Slowest relaxation of a stirred mixture of 4 species

N particles react by
A + B ⇌ A + C, k = 1 forward, 3 back
A + B ⇌ B + C, k = 1 forward, 1 back
A + C ⇌ 2B, k = 9 forward, 1 back
A + C ⇌ B + C, k = 3 forward, 1 back
A + C ⇌ C + D, k = 4 forward, 2 back
A + D ⇌ 2D, k = 6 forward, 3 back
2C ⇌ C + D, k = 2 forward, 1 back
at rates k·nn′/N, or k·n(n − 1)/N for like reactants. Bound the master equation's least nonzero decay rate Δ, over all compositions, as N → ∞.

All bounds are rounded outwards (lower ones down, upper ones up). The percentage width comes from the printed bounds.

Write dp/dt = −Hp/N. Detailed balance holds at A:B:C:D = 1:3:1:2, so H is similar to a sum of positive terms hᵢⱼ, one for each pair of particles. Two particles: H = [[2,−3,0,−1,0,0], [−1,19,−2,−1,0,−2], [0,−9,2,0,0,0], [−1,−3,0,2,0,0], [0,0,0,0,4,−1], [0,−4,0,0,−4,3]] on AB,AC,BB,BC,CC,CD; H = [[6,−6], [−6,6]] on AD,DD; and H = 0 on any other pair. So a pair term has norm at most 20.724.

Upper bounds. The fractions obey a′ = −ab − 16ac − 6ad + b² + 2bc + 2cd + 3d², b′ = −ab + 24ac − 2b² − bc, c′ = 2ab − 12ac + b² − bc − 2c² + cd, d′ = 4ac + 6ad + 2c² − 3cd − 3d². Near an equilibrium, linear observables are eigenfunctions up to an error of order 1/√N, so each nonzero eigenvalue x of the linearized dynamics is at least Δ. Among the species present, its matrix is minus the Jacobian. For absent species it is instead minus the rate matrix of one such particle in that background, which counts as lost when a reaction leaves two of them. For example, by composition A:B:C:D,
1:0:0:0 has [[0,0,0,0], [0,2,−3,0], [0,−1,19,0], [0,0,0,6]], x(x − 6)(x² − 21x + 35) = 0, so Δ ≤ (21 − √301)/2 ≤ 1.826.
1:0:0:2 has [[12,0,0,−6], [0,2,−3,0], [0,−1,17,0], [−12,0,0,6]]/3, x(x − 6)(9x² − 57x + 31) = 0, so Δ ≤ (19 − √237)/6 ≤ 0.6009.
1:3:1:2 has [[31,−7,6,−8], [−21,14,−21,0], [6,−7,17,−1], [−16,0,−2,9]]/7, x(49x³ − 497x² + 1297x − 791) = 0, so Δ ≤ 0.8822.

Lower bounds. H² sums products of pair terms that coincide (≥ 0), share one particle (T) or are disjoint (R ≥ 0). If T + tR ≥ κH for n particles and some fixed t, averaging over the n-subsets of N particles gives T + tR(n − 3)/(N − 3) ≥ κH(N − 2)/(n − 2). For large N the left side is at most H², so Δ ≥ κ/(n − 2). For n = 3, κ is the least generalized eigenvalue away from the zero mode. On the classes of connected states on which H acts:
the 16 states connected to AAB: κ = −4.894
AAD,ADD,DDD: H = [[12,−6,0], [−12,18,−18], [0,−12,18]], T = [[72,−108,108], [−216,396,−432], [144,−288,324]], κ² − 24κ + 36 = 0, κ = 12 − 6√3
That proves nothing.
For n = 4, t = 1, κ is the least generalized eigenvalue away from the zero mode. On the classes of connected states on which H acts:
the 30 states connected to AAAB: κ = −3.166
AAAD,AADD,ADDD,DDDD: H = [[18,−6,0,0], [−18,30,−18,0], [0,−24,36,−36], [0,0,−18,36]], T + R = [[216,−216,108,0], [−648,1080,−972,648], [432,−1296,1944,−2160], [0,432,−1080,1512]], (κ − 24)(κ² − 60κ + 216) = 0, κ = 30 − 6√19
That proves nothing.

Lower bounds on Δ as n grows. Knabe's version uses only the n-particle gap ε and the pair term's norm, and the other columns are κ/(n − 2):
n | largest matrix | gap ε of H ≥ | Knabe (ε − 20.724)/(n − 2) | t = 0 | t = 1 | t = 100 | seconds
3 | 16 | 0.9009 | none | fails (≈ −4.9) | fails (≈ −4.9) | fails (≈ −4.9) | 0.02
4 | 30 | 1.537 | none | fails (≈ −2.0) | fails (≈ −1.6) | fails (≈ −0.84) | 0.02
5 | 50 | 2.056 | none | fails (≈ −1.1) | fails (≈ −0.79) | fails (≈ −0.076) | 0.02
7 | 112 | 2.99 | none | fails (≈ −0.50) | fails (≈ −0.26) | 0.367 | 0.06
10 | 275 | 4.581 | none | fails (≈ −0.20) | 0.0659 | 0.557 | 0.4

So 0.557 ≤ Δ ≤ 0.6009, a width of 7.3% of the upper bound. A worst state (uncertified) at n = 10, t = 100 has mean composition 29:11:1:59%, against 33:0:0:67% for the best equilibrium above.